Ground state of 11 particles with the Yukawa repulsion exp(−2r)/r on an open cylinder

11 identical classical particles lie on the cylinder ρ = 1, 0 ≤ z ≤ 1 (ρ is the distance from the z axis). Each of the 55 pairs adds v = exp(−2r)/r, with r the straight-line distance. Enclose the lowest energy E₀ over all configurations.

Bounds are rounded outwards (lower ones down, upper ones up). Gaps come from the printed bounds, and shares of the gap are rounded so that they add up.

The tangent in r² at r = 1.66 gives v ≥ 0.068821 − 0.017072r² (rounded outwards). All points lie in a ball of squared radius 1.25, so Σ_pairs r² ≤ 151.25, and E₀ ≥ 1.20. A regular 11-gon at ρ = 1 has the distances 0.563, 1.081, 1.511, 1.819, 1.98. Unrounded, they give v = 0.575, 0.106, 0.0322, 0.0145, 0.00964, so E₀ ≤ 8.12.

The best of 600 numerical descents (point group Cs), with its particles grouped by place on the meridian, and with distances and energies from the unrounded positions:
particles | ρ | z | azimuths φ (°) | nearest r | Σv within
5 | 1 | 0 | 31 101 174 248 321 | 1.01 to 1.13 | 0.4649
6 | 1 | 1 | 0 62 123 182 240 299 | 0.97 to 1.02 | 0.9502
Pairs between rows add 1.1863. The total, verified and rounded up, gives E₀ ≤ 2.602.

Let K(x, x′) = Σ_m K_m(s, s′) cos m(φ − φ′), s being the place on the meridian. If each K_m is a positive semidefinite form in a few functions of s, then Σ_ij K, with i = j included, is a sum of squares. Subtracting it and sharing the one-body terms among the pairs gives E₀ ≥ 55 min [v − 2K(x, x′) + W(x) + W(x′)] with W = −K(x, x)/10. With functions adapted to the trial configuration above, a semidefinite program picks K at sampled positions, and the minimum is then bounded rigorously on small cells that cover all positions. Its dual, the relaxed optimum, is a pair distribution that no configuration need have. The table gives its (uncertified) particle count and mean z in zones cut midway between the rows above. Gaps are relative to 11a|v′(a)| = 4.36, with a = 1.01 the median nearest distance.
functions for m = 0, 1, … | relaxed optimum | lower bound | gap | seconds
3 1 1 | 5.58 at ≈0, 5.42 at 1 | 1.52 | 25% | 3.9
3 2 2 1 1 | 5.52 at ≈0, 5.48 at 1 | 2.325 | 6.4% | 4.1
4 3 3 3 2 2 | 5.5 at ≈0, 5.5 at 1 | 2.531 | 1.6% | 4.4
6 4 4 4 4 3 3 2 2 | 5.5 at ≈0, 5.5 at 1 | 2.535 | 1.5% | 4.2
7 6 6 6 6 5 5 4 4 3 3 2 1 | 5.5 at ≈0, 5.5 at 1 | 2.538 | 1.5% | 4.7

A harmonic costs nothing on a thin ring where its own sum vanishes. On the trial's largest row, the unrounded angles give Σ_ij cos m(φ − φ′) = 0.01, 0.0003, 3×10⁻⁵, 0.0002, 0.26, 35.25, 0.49, 0.01, 0.0005, 0.0002, 1.25, 33.08 for m = 1 to 12. Of the best kernel's gap of 0.064 (with shares from unrounded values), 64% is the trial's Σ_ij K, led by m = 0 (39%), m = 5 (14%) and m = 10 (7%). Passing from sampled positions to whole cells loses under 1%, and the rest is pairs above the minimum.

The number n of particles with z < 0.5 is 5 in the trial and 5.5 in the best kernel's relaxed optimum. Once n is fixed, pairs with two, one or no particles there can have separate minima. For n = 5 a new kernel gives 10 × 0.026172 + 30 × 0.042161 + 15 × 0.0702 ≥ 2.579. One more kernel is made for n = 0 to 4 together and one for n = 6 to 11 together (13 s in all), and each n takes the best bound from any kernel, the earlier ones included:
n | E, at least
0 to 2 | 3.569
3 | 3.226
4 | 2.889
5 to 6 | 2.579
7 | 2.812
8 to 11 | 3.058
Bounds above 2.602 rule out all but n = 5 and 6 for a ground state. In all, 2.579 ≤ E₀ ≤ 2.602, a gap of 0.53% against the tangent's 32%.